Bounds on the magnetization curve of the spin-1 Heisenberg antiferromagnet on the square lattice with third-neighbour bonds, J = (1, 1/3)

Spins 1 sit on the infinite square lattice with third-neighbour bonds. Its 2D cell has one site (A), and A(1,0) is A shifted by (1,0) cells. Each cell's four bonds form two symmetry classes:
class 1, J₁ = 1: A–A(1,0), A–A(0,1) (first neighbours, making a connected net)
class 2, J₂ = 1/3: A–A(2,0), A–A(0,2) (third neighbours, making separate nets)
H = Σ J Sᵢ·Sⱼ − h Σ Sᶻᵢ counts each bond once, with ħ = 1. Bound the ground-state energy per site e at every h ≥ 0, and the field h* at which all spins become polarized.

Decimal bounds and ranges are rounded outwards (lower ends down, upper ends up), the cone's coefficient of sin²θ up and its highest h down. Gaps and the trial energy's size come from the rounded bounds.

Let c₁, c₂ be the mean of ⟨S·S⟩ over each class, and m that of ⟨Sᶻ⟩. Then e = 2c₁ + (2/3)c₂ − hm. A piece with total spin T has Tᶻ ≤ T, so any rising line under its levels, plotted against T, is an operator inequality in Tᶻ. Averaged over the piece's symmetry copies, it holds for these means in any state. S₁, S₂, … are a piece's spins as listed, and a sum of spins shares its letter with its quantum number.

The bond A–A(1,0) has levels −2, −1, 1 at T = 0, 1, 2, so c₁ ≥ max[−2, 2m − 2, 4m − 3].
The bond A–A(2,0) likewise gives c₂ ≥ max[−2, 2m − 2, 4m − 3].
(a) On the triangle {A, A(1,0), A(−1,0)}, T = S₁+S₂+S₃ gives S₁·S₂ + S₁·S₃ + S₂·S₃ = (1/2)T(T+1) − 3. Its lowest level for each T is −3, −2, 0, 3 at T = 0, 1, 2, 3, and Tᶻ averages to 3m. So
  2c₁ + c₂ ≥ max[−3, 3m − 3, 6m − 4, 9m − 6].
(b) On the bow tie {A, A(1,0), A(−1,0), A(0,1), A(0,−1)}, K = S₂+S₃, L = S₄+S₅, M = K+L and T = S₁+M give 2S₁·M + S₄·S₅ + S₂·S₃ = T(T+1) − M(M+1) + (1/2)L(L+1) + (1/2)K(K+1) − 6. Its lowest level for each T is −7, −8, −8, −8, 0, 10 at T = 0, 1, 2, 3, 4, 5, and Tᶻ averages to 5m. So
  8c₁ + 2c₂ ≥ max[−8, 40m − 32, 50m − 40].

Minimizing e under these, with c₁ ≤ 1, c₂ ≤ 1 and |m| ≤ 1, gives a broken line:
h | optimal c₁, c₂ | optimal m | e ≥
0 to 1 | −1/2, −2 | 0 | −7/3
1 to 2 | −1, 0 | 1/3 | −2 − (1/3)h
2 to 16/3 | −6/5, 4/5 | 2/5 | −28/15 − (2/5)h
16/3 to 20/3 | −1, 1 | 1/2 | −4/3 − (1/2)h
20/3 to 26/3 | −1/3, 2/3 | 2/3 | −2/9 − (2/3)h
above 26/3 | 1, 1 | 1 | 8/3 − h
As e is concave in h, and its slope is at least −1, only the corners need proof, each by a positive combination of the inequalities. For example:
  h = 0: e = (1/3)(2c₁ + c₂) + (1/3)(4c₁ + c₂) ≥ −1 − 4/3 = −7/3
  h = 16/3: e = (2/3)(c₁ − 2m) + (2/3)(2c₁ + c₂ − 6m) ≥ −4/3 − 8/3 = −4
  h = 26/3: e = (2/3)(c₁ − 4m) + (2/3)(2c₁ + c₂ − 9m) ≥ −2 − 4 = −6

Trial states give upper bounds. In the cone state the spins have an azimuth advancing by 225° and 225° per cell along the axes, and one polar angle θ. So e ≤ −1.4142 sin²θ + (8/3) cos²θ − h cos θ, which is least at cos θ ≈ 0.1225 h, up to 1.
State 1 has all spins up: c₁ = 1, c₂ = 1 and m = 1, so e ≤ 8/3 − h.

The pieces are added one at a time below. Gaps are relative to 1.414, the size of the trial energy at h = 0. The last column is what the inequalities allow once e is at most the trial energy, before that is rounded.
h | e ≥ from bonds | with (a) | with (b) | e ≤ | gap | m over its saturated value
0 | −5.334 | −3.334 | −2.334 | −1.414 (cone) | 65% | ≤ 0.49
2 | −5.334 | −3.334 | −2.667 | −1.659 (cone) | 71% | ≤ 0.65
4 | −5.334 | −3.556 | −3.467 | −2.394 (cone) | 76% | 0.02 to 0.78
6 | −5.667 | −4.334 | −4.334 | −3.619 (cone) | 51% | 0.25 to 0.90
8 | −6.667 | −5.556 | −5.556 | −5.334 (cone) | 16% | 0.50 to 1.00

Above h = 26/3 the lower bound equals the polarized state's energy, so h* ≤ 26/3. The cone is lower than that state up to h = 8.161. So 8.161 ≤ h* ≤ 8.667.